Temple's inequality by Wick ordering in two dimensions

(a) A particle in two dimensions has H = −∇² + V with V = x⁴/5 − x³y/2 + x²y²/10 + y⁴ + y² (ħ²/2m = 1). E₀ is its lowest energy. Enclose E₀ from the mean and variance of H in a Gaussian.
(b) As in (a), with V = x⁴/5 − x³y/2 + x²y²/10 + y⁴ + 4y².

Bounds are rounded outwards (lower ones down, upper ones up), and energy variances are rounded up. Gaps and percentages come from the rounded numbers as printed.

(a) The ground state is unchanged by every reversal of coordinates that keeps V; let E₁ be the next such level. With V₀ = 4x²/9 + 4y²/9,
  V − V₀ = (1/5)(x² − 5xy/4 − 3y²/4 − 107/72)² + (71/80)(−15xy/71 + y² − 353/1278)² + (17/355)(xy − 394/153)² + (3/20)(x − 2y)² − 4555/5508
V₀'s first such excited state is the one that grows as x² times its Gaussian, at 2/3 + 2/3 + 4/3 + 4/3 = 4, so E₁ ≥ 4 − 4555/5508 > 31/10 = ρ. If E₁ ≥ ρ, then (H − E₀)(H − ρ) ≥ 0, so a state of mean energy η < ρ and variance σ² gives Temple's bounds η − σ²/(ρ − η) ≤ E₀ ≤ η.

If a Gaussian φ² gives x the variance α, the Wick powers :x²: = x² − α, :x³: = x³ − 3αx and :x⁴: = x⁴ − 6αx² + 3α² are orthogonal, with ⟨(:xⁿ:)²⟩ = n!αⁿ. Mixed powers are their products. In them, the constant term of Hφ/φ is η and the rest gives σ².

Take φ = e^(−x²/2 − y²), with variances (1/2, 1/4). Then
  Hφ/φ = x⁴/5 − x³y/2 + x²y²/10 + y⁴ − x² − 3y² + 3
    = (1/5):x⁴: − (1/2):x³y: + (1/10):x²y²: + :y⁴: − (3/8):x²: − (3/4):xy: − (29/20):y²: + 21/10
  σ² = (1/5)²(3/2) + (1/2)²(3/16) + (1/10)²(1/16) + (3/32) + (3/8)²(1/2) + (3/4)²(1/8) + (29/20)²(1/8) ≤ 0.605
with 43% of that from :y²:. So η = 21/10 and E₀ ≥ 21/10 − 0.605/(31/10 − 21/10) = 299/200 > 1.49.

Take φ = e^(−x²/2 − 5y²/6), with variances (1/2, 3/10). Then
  Hφ/φ = x⁴/5 − x³y/2 + x²y²/10 + y⁴ − x² − 16y²/9 + 8/3
    = (1/5):x⁴: − (1/2):x³y: + (1/10):x²y²: + :y⁴: − (37/100):x²: − (3/4):xy: + (13/180):y²: + 1241/600
  σ² = (1/5)²(3/2) + (1/2)²(9/40) + (1/10)²(9/100) + (243/1250) + (37/100)²(1/2) + (3/4)²(3/20) + (13/180)²(9/50) ≤ 0.466
with 42% of that from :y⁴:. So η = 1241/600 and E₀ ≥ 1241/600 − 0.466/(31/10 − 1241/600) > 1.61.

So 1.61 ≤ E₀ ≤ 2.07, a gap of 23% of the zero-point energy. Numerically (uncertified) E₀ ≈ 1.995. On the same scale the lower bounds 1.49 and 1.61 miss it by 25% and 19%, and the upper bounds 2.10 and 2.07 by 5.3% and 3.8%.

(b) With V₀ = 4x²/9 + 25y²/9,
  V − V₀ = (1/5)(x² − 5xy/4 − y² − 89/72)² + (4/5)(−5xy/16 + y² + 41/288)² + (7/64)(xy − 19/14)² + (1/20)(x − 5y/2)² + 3y²/16 − 4747/9072
V₀'s first such excited state is the one that grows as x² times its Gaussian, at 2/3 + 5/3 + 4/3 + 4/3 = 5, so E₁ ≥ 5 − 4747/9072 > 22/5 = ρ.

Take φ = e^(−x²/2 − y²), with variances (1/2, 1/4). Then
  Hφ/φ = x⁴/5 − x³y/2 + x²y²/10 + y⁴ − x² + 3
    = (1/5):x⁴: − (1/2):x³y: + (1/10):x²y²: + :y⁴: − (3/8):x²: − (3/4):xy: + (31/20):y²: + 57/20
  σ² = (1/5)²(3/2) + (1/2)²(3/16) + (1/10)²(1/16) + (3/32) + (3/8)²(1/2) + (3/4)²(1/8) + (31/20)²(1/8) ≤ 0.643
with 47% of that from :y²:. So η = 57/20 and E₀ ≥ 57/20 − 0.643/(22/5 − 57/20) = 7549/3100 > 2.435.

Take φ = e^(−x²/2 − 7y²/6), with variances (1/2, 3/14). Then
  Hφ/φ = x⁴/5 − x³y/2 + x²y²/10 + y⁴ − x² − 13y²/9 + 10/3
    = (1/5):x⁴: − (1/2):x³y: + (1/10):x²y²: + :y⁴: − (53/140):x²: − (3/4):xy: − (137/1260):y²: + 3319/1176
  σ² = (1/5)²(3/2) + (1/2)²(9/56) + (1/10)²(9/196) + (243/4802) + (53/140)²(1/2) + (3/4)²(3/28) + (137/1260)²(9/98) ≤ 0.285
with 25% of that from :x²:. So η = 3319/1176 and E₀ ≥ 3319/1176 − 0.285/(22/5 − 3319/1176) > 2.641.

So 2.641 ≤ E₀ ≤ 2.823, a gap of 6.6% of the zero-point energy. Numerically (uncertified) E₀ ≈ 2.7724. On the same scale the lower bounds 2.435 and 2.641 miss it by 12% and 4.7%, and the upper bounds 2.850 and 2.823 by 2.8% and 1.8%.